A donor in a parabolic wire and a transverse magnetic field

The confinement has ω_x = 1 and ω_z = 1, and B = 2 lies along z. In effective atomic units and without spin, H = ½(p + A)² + ½x² + ½z² − 1/r, with A = (0, 2x, 0). Enclose E, the lowest level with even parity under (x, y) → (−x, −y) and even parity under z → −z, in the 3D continuum.

Bounds, including intermediate ones, are rounded outwards (lower ones down, upper ones up). Gaps and percentages come from the printed numbers.

Expanded, H = H₀ − 1/r with H₀ = ½p² + 2.5x² + ½z² + 2x p_y. Its normal modes have Ω⁴ − 5Ω² = 0, or Ω = 0 and 2.236; Ω = 1 along z. So its spectrum in the sector starts at E₀ ≈ 1.618.

By the diamagnetic inequality, 0.295(p + A)² − 1/r ≥ −0.5/0.59. The rest of H is at least 0.840, so E ≥ −0.008. Giving 0.095p² to the attraction puts its level n = 1 at −0.5/0.19. Then H₀ − 0.095p² has Ω⁴ − 4.05Ω² = 0, or Ω = 0 and 2.012; Ω = 0.9 along z, so it's at least 1.456. Together, E ≥ −1.176. From above, the trial function e^(−λr) with nℓ, m = 1s, 0 has ⟨H⟩ = 0.5λ² − λ + 3/λ², and λ = 1.9 gives E ≤ 0.737.

To prove E ≥ ε, show that H − ε has no negative eigenvalue. For a share t of the kinetic energy, write H − ε = [t(p² + λ²)/2 − 1/r] + W. The bracket is diagonal in the Sturmians, which are Coulomb functions with the common exponent λ and ⟨1/r⟩ = 1. Its entries are tλn − 1, with n = radial nodes + ℓ + 1, so only the first few are negative. If W ≥ 0, then W ≥ WP(PWP)⁻¹PW for any projector P (Aronszajn), and with P on a few Sturmians that leaves a finite matrix. For one function φ, with w = ⟨s, Wφ⟩ on each Sturmian s, the determinant changes sign, so that one negative eigenvalue is lifted, if ⟨φ, Wφ⟩ + Σw²/(tλn − 1) < 0. Sturmians left out of a table have w = 0.

Take t = 0.175, λ = 4 and ε = 0.06. Then H₀ − 0.0875p² has Ω⁴ − 4.125Ω² = 0, or Ω = 0 and 2.031; Ω = 0.9083 along z, so it's at least 1.4696. That is at least ε + tλ²/2 = 1.46, so W ≥ 0. For the single Sturmian φ with nℓ, m = 1s, 0,
  Wφ = [3.3/r − 8.06 + 2.5x² + ½z² + 2x p_y]φ.
The table has each operator's element between s and φ at λ = 1. By scaling, w is their sum with the weights −8.06/4 = −2.015, 2.5/4³ = 0.0390625, 0.5/4³ = 0.0078125 and 2/4 = 0.5, plus 3.3 for s = φ.
s (nℓ, m) | overlap | x² | z² | x p_y | w | tλn − 1 | w²/(tλn − 1)
1s, 0 | 1 | 1 | 1 | 0 | 1.3319 | −0.3 | −5.9132
2s, 0 | −√2/2 | −3√2/2 | −3√2/2 | 0 | 1.3254 | 0.4 | 4.3917
3s, 0 | 0 | √3 | √3 | 0 | 0.081190 | 1.1 | 0.00599
3d, 2 | 0 | 3/2 | 0 | 1/2 | 0.30859 | 1.1 | 0.086571
3d, 0 | 0 | −√6/2 | √6 | 0 | −0.028705 | 1.1 | 7.49e-4
3d, −2 | 0 | 3/2 | 0 | −1/2 | −0.19141 | 1.1 | 0.033307
4s, 0 | 0 | −1/2 | −1/2 | 0 | −0.023438 | 1.8 | 3.05e-4
4d, 2 | 0 | −√6/4 | 0 | 0 | −0.023921 | 1.8 | 3.18e-4
4d, 0 | 0 | 1/2 | −1 | 0 | 0.011719 | 1.8 | 7.63e-5
4d, −2 | 0 | −√6/4 | 0 | 0 | −0.023921 | 1.8 | 3.18e-4
The last column and ⟨φ, Wφ⟩ = 1.3319 add up to −0.062 < 0. That lifts the bracket's only negative entry, so E ≥ 0.06.

A mixture φ = Σ c·s does better, at t = 0.15, λ = 4 and ε = 0.17. Then H₀ − 0.075p² has Ω⁴ − 4.25Ω² = 0, or Ω = 0 and 2.0616; Ω = 0.92195 along z, so it's at least 1.4917. That covers ε + tλ²/2 = 1.37. With ⟨X⟩ for ⟨s, Xφ⟩ at λ = 4,
  w = ⟨s, Wφ⟩ = 3.4·n·c − 8.17⟨1⟩ + 2.5⟨x²⟩ + 0.5⟨z²⟩ + 2⟨x p_y⟩.
s (nℓ, m) | c | ⟨1⟩ | ⟨x²⟩ | ⟨z²⟩ | ⟨x p_y⟩ | w | tλn − 1 | w²/(tλn − 1)
1s, 0 | 6 | 1.85355 | 0.160041 | 0.160041 | 0 | 5.7366 | −0.4 | −82.271
2s, 0 | −2 | −2.06066 | −0.417624 | −0.417624 | 0 | 1.9827 | 0.2 | 19.655
3s, 0 | 0 | 0.61237 | 0.46857 | 0.46857 | 0 | −3.5974 | 0.8 | 16.177
3d, 2 | 0 | 0 | 0.306353 | 0 | 1.10355 | 2.9730 | 0.8 | 11.048
3d, 0 | 0 | 0 | −0.250136 | 0.500273 | 0 | −0.37520 | 0.8 | 0.176
3d, −2 | 0 | 0 | 0.30635 | 0 | −1.1036 | −1.4413 | 0.8 | 2.5967
4s, 0 | 0 | 0 | −0.24575 | −0.24575 | 0 | −0.73725 | 1.4 | 0.38824
4d, 2 | 0 | 0 | −0.21979 | 0 | −0.43301 | −1.4155 | 1.4 | 1.4312
4d, 0 | 0 | 0 | 0.17946 | −0.35892 | 0 | 0.26919 | 1.4 | 0.0518
4d, −2 | 0 | 0 | −0.21979 | 0 | 0.43301 | 0.31655 | 1.4 | 0.0716
5s, 0 | 0 | 0 | 0.049411 | 0.049411 | 0 | 0.14823 | 2 | 0.0110
5d, 2 | 0 | 0 | 0.050631 | 0 | 0 | 0.12658 | 2 | 0.00801
5d, 0 | 0 | 0 | −0.041340 | 0.082680 | 0 | −0.062010 | 2 | 0.00192
5d, −2 | 0 | 0 | 0.050631 | 0 | 0 | 0.12658 | 2 | 0.00801
Here Σ cw = 30.45 and the last column sums to −30.65. Their total is negative, so E ≥ 0.17.

Now P takes all Sturmians with n ≤ N. The upper bound is Rayleigh–Ritz's in the same shells, with its own λ, and both are checked in interval arithmetic.
N | functions | λ | t | lower | upper | gap/binding | seconds, given λ
1 | 1 | 4 | 0.175 | 0.06 | 0.74 | 0.52 | 0.02
2 | 2 | 3.5 | 0.193 | 0.269 | 0.62 | 0.27 | 0.03
3 | 6 | 3.5 | 0.189 | 0.297 | 0.389 | 0.071 | 0.03
5 | 19 | 3.5 | 0.187 | 0.3128 | 0.329 | 0.012 | 0.03
7 | 44 | 3.5 | 0.1868 | 0.3148 | 0.3182 | 0.0026 | 0.06
10 | 110 | 3.5 | 0.1867 | 0.31547 | 0.31613 | 5.1e-4 | 0.2
14 | 280 | 4 | 0.147 | 0.315800 | 0.315857 | 4.4e-5 | 0.4
17 | 489 | 5 | 0.097 | 0.3158446 | 0.3158489 | 3.3e-6 | 0.9
With E₀ ≈ 1.61803399, the binding energy obeys 1.3021850 ≤ E₀ − E ≤ 1.3021894, and relative gaps use its lower end. The earlier lower bounds fall short of the best upper one by 25% (diamagnetic inequality), 115% (shared kinetic energy), 20% (one-function projection) and 11% (mixture). For a host like ZnO (mass 0.27, permittivity 8) the energy unit is 115 meV, so this level lies about 150 meV below E₀ at 535 T.

Keeping only the lowest angular momenta, at N = 14 and the same λ, with t searched afresh:
max ℓ | its weight in ψ at N = 17 (uncertified) | lower | upper
0 | 0.9366 | 0.256 | 0.60
2 | 0.0581 | 0.305 | 0.352
4 | 0.0047 | 0.3122 | 0.3217
6 | 5.2e-4 | 0.3146 | 0.3169
8 | 6.8e-5 | 0.31546 | 0.31603

The best Ritz function's moments (uncertified), with the first trial's in brackets, are ⟨1/r⟩ ≈ 1.61 (1.90), ⟨x²⟩ ≈ 0.241 (0.277), ⟨y²⟩ ≈ 0.343 (0.277), ⟨z²⟩ ≈ 0.312 (0.277) and ⟨L_z⟩ ≈ 0.0838 (0).

Other levels, bounded the same way:
sector | level | lower | upper | level − E ≥ | ≤
even m, odd in z | 1 | 1.8713 | 1.8719 | 1.5554 | 1.5561
odd m, even in z | 1 | 0.9900 | 0.9923 | 0.6741 | 0.6765
odd m, odd in z | 1 | 2.1465 | 2.1518 | 1.8306 | 1.8360

Varying a factor on the confining frequencies:
factor | E₀ | binding at least | at most
0.3 | 1.161 | 1.143 | 1.158
0.7 | 1.409 | 1.2461 | 1.2463
1 | 1.618 | 1.3021 | 1.3022
1.4 | 1.921 | 1.3655 | 1.3656